A particle in a convex pentagon

The vertices are A(0, 0), B(3, 0), C(3, 2), D(1, 3) and E(0, 2). Bound the lowest eigenvalue λ of the continuum −∇² with hard walls.

Bounds are rounded outwards (lower ones down, upper ones up), and mean energies are rounded up. Gaps and errors come from the printed bounds.

Each side has a linear function d that vanishes on it, and a point's distance from it is d/|∇d|.

side | function | length | value at (3/2, 3/2) | length/distance
AB | d₁ = y | 3 | 3/2 | 2
BC | d₂ = 3 − x | 2 | 3/2 | 4/3
CD | d₃ = 7 − x − 2y | √5 | 5/2 | 2
DE | d₄ = x + 2 − y | √2 | 2 | 1
EA | d₅ = x | 2 | 3/2 | 4/3

The area is S = 7.5, the perimeter P = 10.650, and the last column adds up to Q = 7.6667. As 2d₁ + d₃ + d₅ = 7, the inradius is R ≤ 7/(2 + √5 + 1) ≤ 1.337. With j = 2.4048255… the first zero of J₀, the classical inequalities for convex regions give:

name | inequality | bound
Hersch | λ ≥ (π/2R)² | 1.380
Makai | λ ≥ (πP/4S)² | 1.243
Faber–Krahn | λ ≥ πj²/S | 2.422
Pólya–Szegő | λ ≤ j²Q/2S | 2.956
Pólya | λ ≤ (πP/2S)² | 4.976

Next, |∇ψ|² = (∂yψ)² + (∂xψ)². The longest chords in these directions are 3×(0, 1) (between D and (1, 0)) and 3×(1, 0) (between E and C). On a chord t×v, the squared derivative along v costs at least π²/t², so λ ≥ π²(1/9 + 1/9) ≥ 2.193.

Barta's bound is the infimum of −∇²φ/φ for a positive φ. With φ = d₁ d₂^0.6 d₃^0.7 d₄^0.5 d₅^0.6 that ratio is

0.24/d₂² + 1.05/d₃² + 0.5/d₄² + 0.24/d₅² + 2.8/(d₁d₃) + 1/(d₁d₄) − 0.84/(d₂d₃) + 0.6/(d₂d₄) + 0.72/(d₂d₅) − 0.7/(d₃d₄) + 0.84/(d₃d₅) − 0.6/(d₄d₅).

Exact Bernstein coefficients on 6 triangles show it to be at least 1.73. At (1.4, 1.3), where d = (1.3, 1.6, 3, 2.1, 1.4), it is 1.740. This bound is below Faber–Krahn's.

Crouzeix–Raviart elements prove λ₂ ≥ 5.96, so Temple's bound is mean − variance/(5.96 − mean). The trial states are d₁d₂d₃d₄d₅ times a polynomial. The mean energy and variance below belong to the polynomial that is best for Temple, and Rayleigh's upper bound has its own.

degree | terms | mean | variance | Temple | Rayleigh | gap/Rayleigh | time
0 | 1 | 2.831 | 2.383 | 2.069 | 2.831 | 27% | 5 ms
1 | 3 | 2.652 | 0.726 | 2.432 | 2.619 | 7.1% | 9 ms
2 | 6 | 2.7263 | 0.911 | 2.444 | 2.611 | 6.4% | 10 ms
4 | 15 | 2.900 | 1.167 | 2.518 | 2.599 | 3.1% | 20 ms
6 | 28 | 2.902 | 1.093 | 2.544 | 2.597 | 2.0% | 30 ms
8 | 45 | 2.900 | 1.05 | 2.556 | 2.59548 | 1.5% | 50 ms

Lehmann–Goerisch with 426 quintic finite-element functions gives 2.594893 ≤ λ ≤ 2.594895. Measured from the latter, Temple's error at degree 8 is about 66 times Rayleigh's. At E, with 135.0°, ψ grows as r^1.33, but these polynomials as r².